A particle in a convex hexagon

The vertices are A(0, 0), B(10, 0), C(9, 2), D(8, 3), E(6, 4) and F(0, 2). Bound the lowest eigenvalue λ of the continuum −∇² with hard walls.

Bounds are rounded outwards (lower ones down, upper ones up), and mean energies are rounded up. Gaps and errors come from the printed bounds.

Each side has a linear function d that vanishes on it, and a point's distance from it is d/|∇d|.

side | function | length | value at (6, 2) | length/distance
AB | d₁ = y | 10 | 2 | 5
BC | d₂ = 20 − 2x − y | √5 | 6 | 5/6
CD | d₃ = 11 − x − y | √2 | 3 | 2/3
DE | d₄ = 14 − x − 2y | √5 | 4 | 5/4
EF | d₅ = x + 6 − 3y | 2√10 | 6 | 10/3
FA | d₆ = x | 2 | 6 | 1/3

The area is S = 28.5, the perimeter P = 24.211, and the last column adds up to Q = 11.417. As 5d₁ + d₄ + d₅ = 20, the inradius is R ≤ 20/(5 + √5 + √10) ≤ 1.924. With j = 2.4048255… the first zero of J₀, the classical inequalities for convex regions give:

name | inequality | bound
Hersch | λ ≥ (π/2R)² | 0.6665
Makai | λ ≥ (πP/4S)² | 0.4451
Faber–Krahn | λ ≥ πj²/S | 0.6374
Pólya–Szegő | λ ≤ j²Q/2S | 1.159
Pólya | λ ≤ (πP/2S)² | 1.781

Next, |∇ψ|² = (∂yψ)² + (∂xψ)². The longest chords in these directions are 4×(0, 1) (between E and (6, 0)) and 10×(1, 0) (between B and A). On a chord t×v, the squared derivative along v costs at least π²/t², so λ ≥ π²(1/16 + 1/100) ≥ 0.7155.

Barta's bound is the infimum of −∇²φ/φ for a positive φ. With φ = d₁ d₂^0.7 d₄^0.4 d₅^0.7 d₆^0.8 that ratio is

1.05/d₂² + 1.2/d₄² + 2.1/d₅² + 0.16/d₆² + 1.4/(d₁d₂) + 1.6/(d₁d₄) + 4.2/(d₁d₅) − 2.24/(d₂d₄) − 0.98/(d₂d₅) + 2.24/(d₂d₆) − 2.8/(d₄d₅) + 0.64/(d₄d₆) − 1.12/(d₅d₆).

Exact Bernstein coefficients on 19 triangles show it to be at least 0.638. At (5.9, 2.3), where d = (2.3, 5.9, 2.8, 3.5, 5, 5.9), it is 0.6395. This bound is below Hersch's.

Crouzeix–Raviart elements prove λ₂ ≥ 1.56, so Temple's bound is mean − variance/(1.56 − mean). The trial states are d₁d₂d₃d₄d₅d₆ times a polynomial. The mean energy and variance below belong to the polynomial that is best for Temple, and Rayleigh's upper bound has its own.

degree | terms | mean | variance | Temple | Rayleigh | gap/Rayleigh | time
0 | 1 | 1.563 | 2.63 | no bound | 1.563 | – | 5 ms
1 | 3 | 1.244 | 0.2287 | 0.520 | 1.185 | 56% | 6 ms
2 | 6 | 1.184 | 0.1802 | 0.704 | 1.088 | 35% | 7 ms
4 | 15 | 1.203 | 0.1174 | 0.874 | 1.022 | 14% | 10 ms
6 | 28 | 1.214 | 0.1011 | 0.921 | 1.002 | 8.1% | 20 ms
8 | 45 | 1.2037 | 0.0957 | 0.9351 | 0.9937 | 5.9% | 30 ms

Lehmann–Goerisch with 811 quintic finite-element functions gives 0.9868925 ≤ λ ≤ 0.9868946. Measured from the latter, Temple's error at degree 8 is about 7.6 times Rayleigh's. At D, with 161.6°, ψ grows as r^1.11, but these polynomials as r².